Gap of a valence-bond solid of spins 2 and 1

An infinite chain repeats the sites A, B, C, of spins 2, 1, 2. H = Σhᵢ has 2P(3) on AB, 4P(3) on BC and P(2) + P(3) + P(4) on CA, where P(J) projects two neighbours on total spin J. Bound the bulk gap Δ.

All bounds are rounded outwards (lower ones down, upper ones up). The percentage width comes from the printed bounds, as does the percentage after “at least”, which is rounded down.

The ground state Ω has n = 1, 1, 3 spin-½ singlets on AB, BC, CA, which caps J at 2, 2, 1, and is unique by the AKLT argument. With x = Sᵢ·Sᵢ₊₁:
AB: J = 1, 2, 3 has x = −3, −1, 2, so h = 2(x + 3)(x + 1)/15
BC: J = 1, 2, 3 has x = −3, −1, 2, so h = 4(x + 3)(x + 1)/15
CA: J = 0, 1, 2, 3, 4 has x = −6, −5, −3, 0, 4, so h = (x + 6)(x + 5)(x − 2)(x − 3)/180

Upper bounds. The single mode ΣuᵢSᵢᶻΩ is orthogonal to Ω. Sᵢᶻ raises a bond's total spin J by at most 1, so the bond costs K|uᵢ − uᵢ₊₁|², with K the product of the top J's probability, the mean squared matrix element and the first penalty. Correlations are ⟨SᵢᶻSⱼᶻ⟩ = (Sᵢ+1)(Sⱼ+1)/3 times −n/(n+2) for each bond between.
bond | J: probability | squared element | K | −n/(n+2)
AB | 1: 1/2, 2: 1/2 | 2 → 3: 14/45 | 14/45 | −1/3
BC | 1: 1/2, 2: 1/2 | 2 → 3: 14/45 | 28/45 | −1/3
CA | 0: 2/5, 1: 3/5 | 1 → 2: 7/6 | 7/10 | −3/5
For uᵢ = (−1)ⁱ a cell has energy 98/15 and squared norm 104/7, so Δ ≤ 343/780. Multiplying uᵢ by 2, 0, 1 on A, B, C changes these to 49/6 and 149/7, so Δ ≤ 343/894. Optimizing a plane wave that alters Ω's matrix-product tensors on 1, 2, 3, 4 sites (12, 42, 210, 678 parameters, 2 s) gives Δ ≤ 0.383, 0.3574, 0.3545, 0.3543 at a phase per cell of π. On 3 sites, waves with Sᶻ = 0, 1, 2 give 0.3545, 0.3545, 0.843.

On three sites the penalized spins of the two bonds overlap by 6j symbols. The lowest sectors of h₁ + h₂ with several states in which both bonds can be penalized:
sites | total spin | bond spins | overlaps | least nonzero level
ABC | 1 | 3 × 3 | [[1/15]] | 225E² − 1350E + 1792 = 0, E = (45 − √233)/15
ABC | 2 | 3 × 3 | [[1/5]] | 25E² − 150E + 192 = 0, E = (15 − √33)/5
ABC | 3 | 3 × 3 | [[2/5]] | 25E² − 150E + 168 = 0, E = (15 − √57)/5
ABC | 4 | 3 × 3 | [[2/3]] | 9E² − 54E + 40 = 0, E = (9 − √41)/3
BCA | 1 | 3 × 2 | [[1/√15]] | 15E² − 75E + 56 = 0, E = (75 − √2265)/30
BCA | 2 | 3 × 2,3 | [[√10/5,1/5]] | (E − 1)(25E² − 125E + 56) = 0, E = (25 − √401)/10
BCA | 3 | 3 × 2,3,4 | [[2√210/35,√30/10,1/√70]] | 1
BCA | 4 | 3 × 3,4 | [[√30/6,√6/6]] | 1
CAB | 1 | 2 × 3 | [[1/√15]] | 15E² − 45E + 28 = 0, E = (45 − √345)/30
CAB | 2 | 2,3 × 3 | [[√10/5], [1/5]] | (E − 1)(25E² − 75E + 28) = 0, E = (15 − √113)/10
CAB | 3 | 2,3,4 × 3 | [[2√210/35], [√30/10], [1/√70]] | 1
CAB | 4 | 3,4 × 3 | [[√30/6], [√6/6]] | 1
Over all sectors, listed or not, the nonzero levels are at least 0.8656 on ABC; 0.4975 on BCA; 0.4369 on CAB. As H² ≥ Σ(hᵢ + hᵢ₊₁)² − Σhᵢ², and h² is at most its largest weight times h, H² ≥ γH holds with γ, set by BC, equal to 0.8656 + 0.4975 − 4, which is not positive.

Lower bounds. Let εₘ be the least nonzero level of m consecutive terms with open ends. Terms more than 1 apart commute, so their products are ≥ 0, and ‖h‖ ≤ 4. Squaring the block and adding its translates, as Knabe did, then gives Δ ≥ (mεₘ − 4)/(m − 1), which no length below makes positive. More flexibly, a semidefinite program makes Σᵢⱼhᵢhⱼ/(m − |i − j|) − γΣhᵢ/m + Y⊗1 − 1⊗Y ≥ 0 on the block, where Y acts on the excited states of m − 1 terms, within each total spin. Over all translates Y cancels and only distant products are missing, so H² ≥ γH and Δ ≥ γ.
m | largest matrix | εₘ ≥ | its total spin and sites | unknowns in Y | γ | seconds
2 | 3 | 0.4369 | 2, CAB | 5 | fails (≈ −0.59) | 0.04
3 | 12 | 0.3860 | 2, BCAB | 51 | 0.230 | 0.2
4 | 48 | 0.3869 | 0, BCABC | 651 | 0.340 | 0.5
5 | 135 | 0.3820 | 2, CABCAB | 8510 | 0.3521 | 111
6 | 564 | 0.3659 | 2, BCABCAB | – | not run | 3

What mattered at m = 4. Each version of that inequality is limited by a worst block state (uncertified), whose products at distance 0, 1, … add up to about the best γ, in units of its energy. With Y = 0 it has 8, 62, 24, 6% of its energy on successive terms, whereas Y forces equal shares, on average over where the block starts.
version | % of its energy in the leading parts of h | products by distance | γ
Y = 0 | CA(2): 60, AB(3): 24, BC(3): 14, CA(3): 2, the rest: <1 | 1.6536, −1.7110, 0.1397, 0.0008 | 0.0831
no products beyond distance 1 | CA(2): 53, AB(3): 28, BC(3): 17, CA(3): 2, the rest: <1 | 1.7848, −1.7085 | 0.0762
full | CA(2): 67, AB(3): 22, BC(3): 10, CA(3): 1 | 1.535, −1.316, 0.116, 0.005 | 0.340

So 0.3521 ≤ Δ ≤ 0.3543, a width of 0.62% of the upper bound. The bound from the best explicit u above is too high by at least 8.2%.